A ground-state bootstrap for a spin-½ chain with XIZ, XZX, XZ and Z terms

Each site n ∈ ℤ has a spin ½, with Pauli matrices Xₙ, Yₙ, Zₙ, and

H = Σₙ [−XₙZₙ₊₂ − XₙZₙ₊₁Xₙ₊₂ − XₙZₙ₊₁ − 1.5 Zₙ].

Without a trial state, bound ⟨Xₙ⟩ and the energy per site, e, in every translation-invariant ground state.

Bounds are rounded outwards (lower ones down, upper ones up). Widths and percentages come from the printed bounds.

A ground state is stationary and no local operator A can lower its energy, so ⟨[H, A]⟩ = 0 and ⟨A†[H, A]⟩ ≥ 0. Here

[H, Xₙ] = 2i(−1.5Yₙ − Xₙ₋₁Yₙ − Xₙ₋₂Yₙ − Xₙ₋₁YₙXₙ₊₁),
[H, Yₙ] = 2i(1.5Xₙ + Xₙ₋₁Xₙ − ZₙZₙ₊₁ + Xₙ₋₂Xₙ − ZₙZₙ₊₂ − Xₙ₋₂Zₙ₋₁Zₙ + Xₙ₋₁XₙXₙ₊₁ − ZₙZₙ₊₁Xₙ₊₂),
[H, Zₙ] = 2i(YₙZₙ₊₁ + YₙZₙ₊₂ + Xₙ₋₂Zₙ₋₁Yₙ + YₙZₙ₊₁Xₙ₊₂).

A semidefinite program over locally translation-invariant density matrices on four spins gives only ⟨Xₙ⟩ ≥ −1. Each line adds one equation, or the real part of one inequality, rescaled and with its strings translated to the origin. It was picked for its gain and brevity, from up to 12 violated ones tried at that step. Its value at the previous optimum and the program's new bound follow. Any last steps that gained almost nothing are left out.
- A = Z₂ + iZ₁Y₂: ⟨4X₁ + 3Z₁ + 4X₁Z₂ + 8X₁Z₃ + 4Z₁Z₃ + 4Z₁Z₄ + 10X₁Z₂X₃ + 4Z₁Z₃X₄⟩ ≥ 0 (was −4.00), and now ⟨Xₙ⟩ ≥ −0.842.
- A = 2X₁ + iY₁ − iY₁X₂: ⟨4X₁ + 21Z₁ + 10X₁Z₂ − 6Z₁X₂ + 18X₁Z₃ + 8X₁X₄ − 4X₁X₂Z₃ + 14X₁Z₂X₃ − 4X₁Z₃X₄ − 4X₁Z₂X₃X₄⟩ ≥ 12 (was 6.04), and now ⟨Xₙ⟩ ≥ −0.770.
- A = Y₁: ⟨3X₁ + 2X₁X₂ − 2Z₁Z₂ + 2X₁X₃ − 2Z₁Z₃ + 2X₁X₂X₃ − 2X₁Z₂Z₃ − 2Z₁Z₂X₃⟩ = 0 (was −1.61), and now ⟨Xₙ⟩ ≥ −0.633.
- A = Y₁X₂: ⟨5X₁X₂ − 3Y₁Y₂ + 2X₁X₂X₃ − 2X₁Y₂Y₃ − 2Z₁X₂Z₃ + 2X₁X₃X₄ − 2X₁Z₂Z₃X₄⟩ = 0 (was 1.10), and now ⟨Xₙ⟩ ≥ −0.620.

Starting afresh from ⟨Xₙ⟩ ≤ 1:
- A = Y₁: ⟨3X₁ + 2X₁X₂ − 2Z₁Z₂ + 2X₁X₃ − 2Z₁Z₃ + 2X₁X₂X₃ − 2X₁Z₂Z₃ − 2Z₁Z₂X₃⟩ = 0 (was 9.00), and now ⟨Xₙ⟩ ≤ 0.657.

Starting afresh from e ≤ 2.559:
- A = 2X₁X₂ + iX₁Y₂: ⟨8X₁ − 15Z₁ − 11X₁Z₂ + 6Z₁Z₂ + 4X₁X₃ − 11X₁Z₃ − 10X₁Z₂X₃ + 4X₁Z₂Z₃ + 4X₁Z₃Z₄⟩ ≤ −6 (was 38.85), and now e ≤ 0.181.
- A = X₁ + 2iY₁ + iY₁Z₂: ⟨2X₁ − 3Z₁ − 6X₁Z₂ − 3Z₁Z₂ − 5X₁Z₃ + X₁Z₄ − 8X₁Z₂X₃ − 4X₁Z₂Z₃ − 2X₁Z₃Z₄ − 2X₁Z₂X₃Z₄⟩ ≤ −3 (was 7.53), and now e ≤ −0.008.
- A = 2X₁ + iY₁ − iY₁X₂: ⟨4X₁ + 21Z₁ + 10X₁Z₂ − 6Z₁X₂ + 18X₁Z₃ + 8X₁X₄ − 4X₁X₂Z₃ + 14X₁Z₂X₃ − 4X₁Z₃X₄ − 4X₁Z₂X₃X₄⟩ ≥ 12 (was 1.51), and now e ≤ −0.248.

The state may be averaged over complex conjugation and over the Pauli strings that commute with H, which settles many equations. With the remaining ones that fit the window (for single strings A within it), and the inequalities of all A on k adjacent spins, the bounds are as follows. Widths are those of e, relative to the estimate |e| ≈ 2.55455 from the trial state below.

spins | k | equations | ⟨Xₙ⟩ | e | width / |e| | time
3 | 1 | 1 | −0.676 to 0.659 | −2.620 to −0.201 | 95% | 0.06 s
4 | 2 | 5 | −0.239 to 0.647 | −2.557 to −1.143 | 55% | 0.1 s
5 | 3 | 22 | 0.6226 to 0.6326 | −2.5569 to −2.541 | 0.62% | 2 s
6 | 3 | 92 | 0.6277 to 0.6320 | −2.5546 to −2.5478 | 0.27% | 28 s

A matrix-product state of bond dimension 16 has ⟨Xₙ⟩ = 0.6313 and proves e ≤ −2.55455. On five spins:

conditions | ⟨Xₙ⟩
equations only | −0.835 to 0.635
equations, k = 1 | −0.497 to 0.634
equations, k = 2 | 0.242 to 0.634
equations, k = 3 | 0.6226 to 0.6326
e ≤ −2.55455 only | 0.610 to 0.650
equations, k = 3, e ≤ −2.55455 | 0.6286 to 0.6321

The interval from commutators, of width 0.0100, is 4.0 times narrower than the one from the trial energy, of width 0.040. On five spins positivity alone gives e ≥ −2.5569, and commutators add nothing to these digits. Without a trial state, the best bounds are 0.6277 ≤ ⟨Xₙ⟩ ≤ 0.6320 and −2.5546 ≤ e ≤ −2.5478. They come from the first table's row for six spins. The programs' certificates are not printed.